Magnetization curves of an Ising model on the 1/5-depleted square lattice, with J₁, J₁′, J₂ and J₃

The infinite 1/5-depleted square lattice consists of the integer points (x, y) with x + 2y not divisible by 5, with metric R² = x² + y². Each site has a spin σ = ±1, and H = Σ J σᵢσⱼ, counting each pair once, with couplings labelled by symmetry class.

class | R² | example | pairs per site
1 | 1 | (1,0) to (2,0) | 1
1′ | 1 | (0,1) to (1,1) | 1/2
2 | 2 | (1,0) to (0,1), ends share no class-1 neighbours | 1
3 | 4 | (1,0) to (3,0), a site at its midpoint | 1

Bound the least energy per site E₀ at each magnetization M from 0 to 1, for (J₁, J₁′, J₂, J₃) = (10, 5, 2, −1), (8, 7, 4, 1), (10, 10, 2, 1), (5, 4, 1, 1) and (20, 2, 9, 4).

With spatial averages M = ⟨σ⟩ and C = ⟨σᵢσⱼ⟩, the energy per site is E = J₁C₁ + (1/2)J₁′C₁′ + J₂C₂ + J₃C₃. An inequality that holds in every state of a small cluster can be averaged over all the cluster's symmetry images. That makes it a linear constraint on these moments in any configuration, periodic or not. Below, a, b, c, … are the values on a cluster's sites, in order, and brackets give the classes of their pairs. Coexisting domains of two structures attain the chord between their points (M, E). Kanamori's method proves a chord to be E₀ by writing E minus the chord as a sum of nonnegative terms.

For (10, 5, 2, −1), E = 10C₁ + (5/2)C₁′ + 2C₂ − C₃. A search of periodic cells suggests these structures, with moments (M, C₁, C₁′, C₂, C₃):
I: σ = −1 only where x + y ≡ 0 mod 2 (8-site cell); (0, −1, −1, 1, 1); E = −23/2
II: σ = −1 only where 2x − y ≡ 1, 4, 8, 12 mod 15 (12-site cell); (1/3, −1/3, −1/3, −1/3, 1/3); E = −31/6
III: σ = −1 only at (0,−1), (0,1), (2,1), (0,3), with periods (4,−2), (2,4) (16-site cell); (1/2, 0, 0, 0, 1); E = −1
IV: σ = +1 everywhere; (1, 1, 1, 1, 1); E = 27/2

On the pair a (0,1), b (1,1) [in class 1′], L₁ = ⟨(1−a)(1−b)⟩ = 1 − 2M + C₁′ ≥ 0.
On (1,0), (2,0) [in class 1], L₂ = ⟨(1−a)(1−b)⟩ = 1 − 2M + C₁ ≥ 0.
On the right triangle a (1,0), b (0,1), c (1,1) [ac in class 1; bc in 1′; ab in 2], ⟨(a+b+c)²⟩ = 3 + 2C₁ + 2C₁′ + 2C₂ ≥ 1, as the sum is odd, so L₃ = 1 + C₁ + C₁′ + C₂ ≥ 0.
On a (1,0), b (2,0), c (0,1), d (1,1), e (2,1), add these lines, whose means follow the arrows:
  −(a + b + d + e) → −4M
  ab + ad + be + de → 4C₁
  2ac → 2C₂
  −2ce → −2C₃
  bd − ae → 0, in a further class 2′, with R² = 2
Over 2⁵ states the least sum is −4, so L₄ = 2 − 2M + 2C₁ + C₂ − C₃ ≥ 0.
Chord I–II is exact, as E − (19M − 23/2) = (3/2)L₁ + 7L₂ + L₃ + L₄ ≥ 0.
On (1,0), (0,1) [in class 2], L₅ = ⟨(1−a)(1−b)⟩ = 1 − 2M + C₂ ≥ 0.
Chord II–III is exact, as E − (25M − 27/2) = (5/2)L₁ + 8L₂ + L₄ + L₅ ≥ 0.
Chord III–IV is exact, as E − (29M − 31/2) = (5/2)L₁ + 10L₂ + 2L₅ + (1 − C₃) ≥ 0.

So in a field, with energy E − hM, M = 0 for 0 < h < 19, M = 1/3 for 19 < h < 25, M = 1/2 for 25 < h < 29 and M = 1 for h > 29. A linear program at fixed M also bounds E₀, starting from the range that the one-site moment leaves each term alone (Fréchet's inequalities). The table gives its bound at the M of I, II and III as larger clusters are admitted, and the worst gap there, relative to the 23/2 by which I beats a random arrangement with the same M, which has E = 0.

M | 0 | 1/3 | 1/2 | gap
each term alone (Fréchet) | −31/2 | −35/6 | −1 | 35%
plus L on ≤ 3 sites | −23/2 | −35/6 | −1 | 5.8%
plus L on ≤ 5 sites | −23/2 | −31/6 | −1 | 0

For (8, 7, 4, 1), E = 8C₁ + (7/2)C₁′ + 4C₂ + C₃. The candidates are:
V: σ = −1 only where 2x − y ≡ 1, 4 mod 5 (4-site cell); (0, −1, 1, −1, −1); E = −19/2
II: M = 1/3, E = −29/6
VI: σ = −1 only where 2x − y ≡ 1 mod 5 (4-site cell); (1/2, 0, 0, 0, 0); E = 0
IV: M = 1, E = 33/2

On a (0,−1), b (1,−1), c (1,0), d (−1,1), e (0,1), f (1,1), add:
  −(a + d) − 2(b + c + e + f) → −10M
  ab + cf + de → 3C₁
  bc + ef → 2C₁′
  ac + ce → 2C₂
  bf + df → 2C₃
  be − ad → 0, in a further class 4, with R² = 5
Over 2⁶ states the least sum is −5, so L₆ = 5 − 10M + 3C₁ + 2C₁′ + 2C₂ + 2C₃ ≥ 0.
Chord V–II is exact, as E − (14M − 19/2) = (11/4)L₂ + 2L₃ + (1/2)L₄ + (3/4)L₆ ≥ 0.
Chord II–VI is exact, as E − (29M − 29/2) = (5/2)L₁ + (13/2)L₂ + 3L₅ + (1/2)L₆ ≥ 0.
On (1,0), (3,0) [in class 3], L₇ = ⟨(1−a)(1−b)⟩ = 1 − 2M + C₃ ≥ 0.
Chord VI–IV is exact, as E − (33M − 33/2) = (7/2)L₁ + 8L₂ + 4L₅ + L₇ ≥ 0.
So M = 0 for 0 < h < 14, M = 1/3 for 14 < h < 29, M = 1/2 for 29 < h < 33 and M = 1 for h > 33. At M = 0 the linear program's bound, with Fréchet's inequalities always kept, drops from −19/2 to −23/2 without L₃. No other single L matters there.

For (10, 10, 2, 1), E = 10C₁ + 5C₁′ + 2C₂ + C₃. The candidates are:
I: M = 0, E = −12
VII: σ = −1 only where 2x − y ≡ 1, 4, 7 mod 10 (8-site cell); (1/4, −1/2, −1/2, 0, 0); E = −15/2
II: M = 1/3, E = −16/3
VI: M = 1/2, E = 0
IV: M = 1, E = 18

On (1,0), (2,0), (3,0) [ab in 1; bc in 1′; ac in 3], (a+b+c)² ≥ 1 gives L₈ = 1 + C₁ + C₁′ + C₃ ≥ 0.
Chord I–VII is exact, as E − (18M − 12) = 2L₁ + 7L₂ + 2L₃ + L₈ ≥ 0.
Chord VII–II is exact, as E − (26M − 14) = 3L₁ + (15/2)L₂ + L₃ + (1/2)L₆ ≥ 0.
Chord II–VI is exact, as E − (32M − 16) = 4L₁ + (17/2)L₂ + L₅ + (1/2)L₆ ≥ 0.
Chord VI–IV is exact, as E − (36M − 18) = 5L₁ + 10L₂ + 2L₅ + L₇ ≥ 0.
So M = 0 for 0 < h < 18, M = 1/4 for 18 < h < 26, M = 1/3 for 26 < h < 32, M = 1/2 for 32 < h < 36 and M = 1 for h > 36. At M = 0 the linear program's bound drops from −12 to −14 without L₈. No other single L matters there.

For (5, 4, 1, 1), E = 5C₁ + 2C₁′ + C₂ + C₃. The candidates are:
V: M = 0, E = −5
VII: M = 1/4, E = −7/2
VI: M = 1/2, E = 0
IV: M = 1, E = 9

Chord V–VII is exact, as E − (6M − 5) = 3L₂ + L₃ + L₈ ≥ 0.
Chord VII–VI is exact, as E − (14M − 7) = L₁ + (7/2)L₂ + (1/2)L₆ ≥ 0.
Chord VI–IV is exact, as E − (18M − 9) = 2L₁ + 5L₂ + L₅ + L₇ ≥ 0.
So M = 0 for 0 < h < 6, M = 1/4 for 6 < h < 14, M = 1/2 for 14 < h < 18 and M = 1 for h > 18. At M = 0 the linear program's bound drops from −5 to −7 without L₈. No other single L matters there.

For (20, 2, 9, 4), E = 20C₁ + C₁′ + 9C₂ + 4C₃. The candidates are:
V: M = 0, E = −32
VI: M = 1/2, E = 0
IV: M = 1, E = 34

Chord V–VI is exact, as E − (64M − 32) = (37/2)L₂ + 8L₅ + (1/2)L₆ + 3L₇ ≥ 0.
Chord VI–IV is exact, as E − (68M − 34) = L₁ + 20L₂ + 9L₅ + 4L₇ ≥ 0.
So M = 0 for 0 < h < 64, M = 1/2 for 64 < h < 68 and M = 1 for h > 68.

The searches whose results were kept took 0.08 s, with candidate clusters and inequalities already listed.